Eight spin-polarized electrons in a three-dimensional parabolic dot

N = 8 spin-polarized electrons have H = Σ½(pᵢ² + rᵢ²) + ΣV(rᵢⱼ) on ℝ³, in oscillator units, with V = 2/r for each of 28 pair distances r. This is Hooke's atom with ω = 1/4 in atomic units. E is the ground-state energy.

Bounds are rounded outwards (lower ones down, upper ones up), and the constants in the tangent and Onsager bounds in the safe direction; a tiny safety margin can shift even round values. Gaps come from the printed numbers.

Filling shells gives 1 × 1.5 + 3 × 2.5 + 4 × 3.5 = 23 for V = 0, of which 21.5 is internal. Keeping fractions x of the internal kinetic energy and y of the trap leaves 21.5√(xy).

Tangent: convexity in r² gives 1/r ≥ 3/(2 × 3.05) − r²/(2 × 3.05³). Over 28 pairs that uses 8 × 2/3.05³ ≤ 0.56393 of the trap, so E ≥ 1.5 + 21.5√0.43607 + 84/3.05, at least 43.23.

Pairs: give them 0.2 of the kinetic energy and 0.67 of the trap, as 0.4p²/8 + 0.67r²/16 + 2/r each. Its levels are certified to be at least 1.1346 in odd states. So E ≥ 1.5 + 21.5√(0.8 × 0.33) + 28 × 1.1346 ≥ 44.31. Giving them everything, as Hall and Post do, yields 43.35.

Onsager: centre a countercharge 8 on the centre of mass, ρ = 0, filling a ball of radius 3.05. Its potential is at least 12(1 − ρ²/27.9075)/3.05, and its self-energy is 38.4/3.05. Spreading each electron in a ball of radius 3.05/∛8 costs at most 0.9∛8/3.05. As field energy is positive, ΣV + 0.56393 × ½Σρᵢ² ≥ 2 × (18.885 − 4.722) up to rounding, so E ≥ 1.5 + 21.5√0.43607 + 28.326, at least 44.02.

From above, average the C(6, 4) determinants of least quanta at internal frequency Ω. By relative quanta q, with 1/r in units of √(Ω/2π):
q | pairs | ⟨1/r⟩ | product
1 | 20 | 4/3 | 26.667
3 | 8 | 1 | 8.000
The sum is 34.667, so the energy is 1.5 + 10.75(Ω + 1/Ω) + 27.660√Ω, and Ω = 0.62 gives E ≤ 47.29.

Relative to the shift 47.29 − 23, the gaps are 17% for the tangent, 12% for pairs and 13% for Onsager, so 44.31 ≤ E ≤ 47.29.

For other N:
N | free | tangent point | tangent bound | radius | Onsager | Ω | upper
4 | 9 | 2.6 | 13.95 | 2.65 | 13.71 | 0.7 | 14.83
7 | 19.5 | 2.95 | 34.99 | 2.95 | 35.36 | 0.64 | 38.08
9 | 26.5 | 3.1 | 52.06 | 3.1 | 53.39 | 0.59 | 57.19
16 | 57 | 3.6 | 132.60 | 3.55 | 140.47 | 0.52 | 148.72